Sharing out the kinetic energy in He₂H⁴⁺ as an evenly spaced chain

Nuclei 1–3, of charges 2, 2, 1, are fixed on the z axis at 0, 1.5 and 3. An electron in ℝ³, at distances r₁, r₂, r₃ from them, has H = −½Δ − 2/r₁ − 2/r₂ − 1/r₃ in atomic units. How well do fragments of fewer than 3 nuclei bound its ground energy E from below?

Bounds are rounded outwards (lower ones down, upper ones up). Gaps, and the percentages of them closed, come from the printed bounds.

The point group is C∞v, and no two sites are equivalent. The distances are
site | to 1 | to 2 | to 3
1 | 0 | 1.5 | 3
2 | 1.5 | 0 | 1.5
3 | 3 | 1.5 | 0

If H is an average of Hamiltonians with charges on fewer sites, E is at least the average of their ground energies, since H's ground state is a trial state for each of these fragments. Single atoms do best with charge 5 each and the weights 2/5, 2/5 and 1/5, which gives E ≥ −12.5. For more sites, a search with linear programs picks weights, and charges in steps of 0.5. Pairs are certified in spheroidal coordinates.

With nearest-neighbour pairs:
−½Δ − 3/r₁ − 2/r₂ (sites 1.5 apart) ≥ −5.871, weight 2/3
−½Δ − 2/r₂ − 3/r₃ (sites 1.5 apart) ≥ −5.871, weight 1/3
The charges add up: (2/3)(3) = 2 on {1}; (2/3)(2) + (1/3)(2) = 2 on {2}; (1/3)(3) = 1 on {3}. So E ≥ −(2/3)(5.871) − (1/3)(5.871) ≥ −5.871.

With all pairs:
−½Δ − 2.5/r₁ − 2.5/r₂ (sites 1.5 apart) ≥ −5.124, weight 3/5
−½Δ − 2.5/r₁ − 2.5/r₃ (sites 3 apart) ≥ −3.983, weight 1/5
−½Δ − 2.5/r₂ − 2.5/r₃ (sites 1.5 apart) ≥ −5.124, weight 1/5
The charges add up: (3/5)(2.5) + (1/5)(2.5) = 2 on {1}; (3/5)(2.5) + (1/5)(2.5) = 2 on {2}; (1/5)(2.5) + (1/5)(2.5) = 1 on {3}. So E ≥ −(3/5)(5.124) − (1/5)(3.983) − (1/5)(5.124) ≥ −4.896.

All 3 nuclei together, with 20 Sturmian shells each, give −4.1563 ≤ E ≤ −4.1511 in 1.0 s. Gaps are measured from −4.1511.
fragments | site sets tried | lower | gap/(−E) | previous gap closed | added time
atoms | 3 | −12.5 | 201% | – | –
nearest-neighbour pairs | 2 | −5.871 | 41% | 79% | 0.3 s
all pairs | 3 | −4.896 | 18% | 57% | 0.1 s

By weight, the chosen pairs are 1.80 apart, against 2.00 over all 3 pairs. Searching again without one pair takes −4.896 to −8.334 for {1,2}, −5.871 for {1,3} and −5.516 for {2,3}. The pair bound lets each fragment choose its own state, with these uncertified moments:
state | ⟨−½Δ⟩ | ⟨1/r⟩ at 1 | ⟨1/r⟩ at 2 | ⟨1/r⟩ at 3
{1,2}, charges 2.5, 2.5 | 2.76 | 1.58 | 1.58 | –
{1,3}, charges 2.5, 2.5 | 3.01 | 1.40 | – | 1.40
{2,3}, charges 2.5, 2.5 | 2.76 | – | 1.58 | 1.58
all 3 | 1.9 | 1.11 | 1.66 | 0.552
On average they pay 2.81 of kinetic energy for 7.71 of attraction, where the real state pays 1.9 for 6.1.

The nuclei repel by at least 4.666, so the −5.871 from nearest-neighbour pairs, unlike the atoms' bound, puts this geometry above −2, the energy of He⁺ and 2 distant bare nuclei.